Local energies of the spin-½ Heisenberg branched chain

Each cell n ∈ ℤ has spins aₙ, bₙ and cₙ of length ½ (ħ = 1), and

H = Σₙ [aₙ·cₙ + cₙ·aₙ₊₁ + aₙ·bₙ].

Bound the ground-state energy per cell, e, by Barta's inequality with Jastrow functions.

Bounds are rounded outwards (lower ones down, upper ones and ⟨H⟩ up), but a fraction's decimal after ≈ is rounded to the nearest. Gaps come from the printed bounds.

Turning every aₙ by π about z leaves no positive off-diagonal element. The ground state is then nonnegative, so for any ψ > 0, e is an average of the local energy Hψ/ψ per cell over configurations, and at least its minimum. A pattern lists the sites in the order a₁, b₁, c₁, a₂, … and repeats.

For ψ = 1 the local energy is 0.75 on ↑↑↑, −1.25 on ↑↑↓, −0.25 on ↑↓↑, −2.25 on ↑↓↓ and −1.75 on ↑↑↓↑↓↓, and a search of all patterns finds nothing lower than −2.25.

For ψ = Πₙ u^(2 aᶻₙbᶻₙ) v^(2 bᶻₙcᶻₙ) w^(2 cᶻₙaᶻₙ₊₁), lowering aᶻₙ and raising cᶻₙ multiplies ψ by u^(−2bᶻₙ) v^(2bᶻₙ) w^(−2cᶻₙ₋₁ + 2aᶻₙ₊₁); lowering cᶻₙ and raising aᶻₙ₊₁, by u^(2bᶻₙ₊₁) v^(−2bᶻₙ); lowering aᶻₙ and raising bᶻₙ, by v^(2cᶻₙ) w^(−2cᶻₙ₋₁) (with the values before the move).

pattern | local energy | at u = 6/7, v = 7/5, w = 5/7
↑↑↑ | 0.75 | 0.7500
↑↑↓ | −0.25 − 0.5(u⁻¹v + u⁻¹vw²) | −1.4833
↑↓↑ | 0.25 − 0.5vw⁻¹ | −0.7300
↑↓↓ | −0.75 − 0.5(v⁻¹w + uv⁻¹ + uv⁻¹w²) | −1.4674
↑↑↓↑↓↓ | −0.5 − 0.25(u⁻¹v⁻¹ + u⁻¹vw² + v⁻¹w + uv⁻¹w² + uv) | −1.4223
↑↑↓↓↓↑ | 0.25 − 0.5u⁻¹vw⁻² | −1.3507
↑↓↑↓↑↓ | −0.25 − 0.5(vw + uv) | −1.3500

Each piece of the local energy depends on at most five consecutive spins, so a configuration is a path through overlapping words, and the lowest is a cycle. The table shows a few, including the lowest from a search of them all, the pattern ↑↑↓, so e ≥ −89/60 ≈ −1.4833.

For ψ = Πₙ u^(2 aᶻₙbᶻₙ) v^(2 (aᶻₙcᶻₙ + cᶻₙaᶻₙ₊₁)), lowering aᶻₙ and raising cᶻₙ multiplies ψ by u^(−2bᶻₙ) v^(−2cᶻₙ₋₁ + 2aᶻₙ₊₁); lowering cᶻₙ and raising aᶻₙ₊₁, by u^(2bᶻₙ₊₁) v^(−2aᶻₙ + 2cᶻₙ₊₁); lowering aᶻₙ and raising bᶻₙ, by v^(−2cᶻₙ₋₁ − 2cᶻₙ).

pattern | local energy | at u = 3/5, v = 8/11
↑↑↑ | 0.75 | 0.7500
↑↑↓ | −0.25 − u⁻¹v² | −1.1315
↑↓↑ | 0.25 − 0.5v⁻² | −0.6953
↑↓↓ | −0.75 − 0.5v² − uv² | −1.3318
↑↑↑↓↓↓ | 0.25 − 0.5u⁻¹v⁻² | −1.3255
↑↓↑↓↑↓ | −0.75 − 0.5uv⁻² | −1.3172
↑↑↓↓↑↑↓↑↓ | −7/12 − (1/3)(u⁻¹ + u) | −1.3389

With words of six spins, the search finds no cycle below the pattern ↑↑↓↓↑↑↓↑↓, so e ≥ −241/180 ≈ −1.3389.

A matrix-product state of bond dimension 32 gives e ≤ −1.19947. Each row below optimizes one factor for every product of z components of its type and of even degree. Distances count places in the order above. The factors printed above were simplified, so a row of the same type can do better. A gap is the distance to −1.19947 as a fraction of |e| ≈ 1.19947.

products | factors | e ≥ | gap | some lowest patterns | ⟨H⟩ in ψ | time
pairs, distance ≤ 1 | 3 | −1.442 | 20% | ↓↑↑, ↓↓↑, ↑↑↓↓↓↑ | −0.868 | 0.01 s
pairs, distance ≤ 2 | 6 | −1.332 | 11% | ↑↓↓, ↓↑↑, ↑↑↑↓↓↓ | −1.127 | 0.04 s
pairs, distance ≤ 3 | 9 | −1.29201 | 7.7% | ↑↓↓, ↓↑↑, ↑↓↑↓↑↓ | −1.139 | 0.06 s
pairs, distance ≤ 4 | 12 | −1.275 | 6.3% | ↑↓↓, ↓↑↑, ↑↑↑↓↓↓ | −1.144 | 0.1 s
pairs, distance ≤ 5 | 15 | −1.262 | 5.2% | ↑↓↓, ↓↑↑, ↑↑↓↓↓↑ | −1.161 | 0.6 s
degree ≤ 4, distance ≤ 3 | 12 | −1.280 | 6.7% | ↑↓↓, ↓↑↑, ↑↓↓↓↑↑ | −1.043 | 0.1 s
degree ≤ 4, distance ≤ 4 | 24 | −1.245 | 3.8% | ↑↓↓, ↓↑↑, ↑↑↑↓↓↓ | −1.127 | 0.8 s

So local energies and that state give −1.245 ≤ e ≤ −1.19947. The lower bound comes from the optimized factors of the row “degree ≤ 4, distance ≤ 4”, by a separate certificate that is not printed. For comparison, locally translation-invariant density matrices on eleven spins give e ≥ −1.20015 (2 s), a gap of 0.00068, which is 67 times narrower than the 0.04553 of local energies. Altogether, with those density matrices, −1.20015 ≤ e ≤ −1.19947.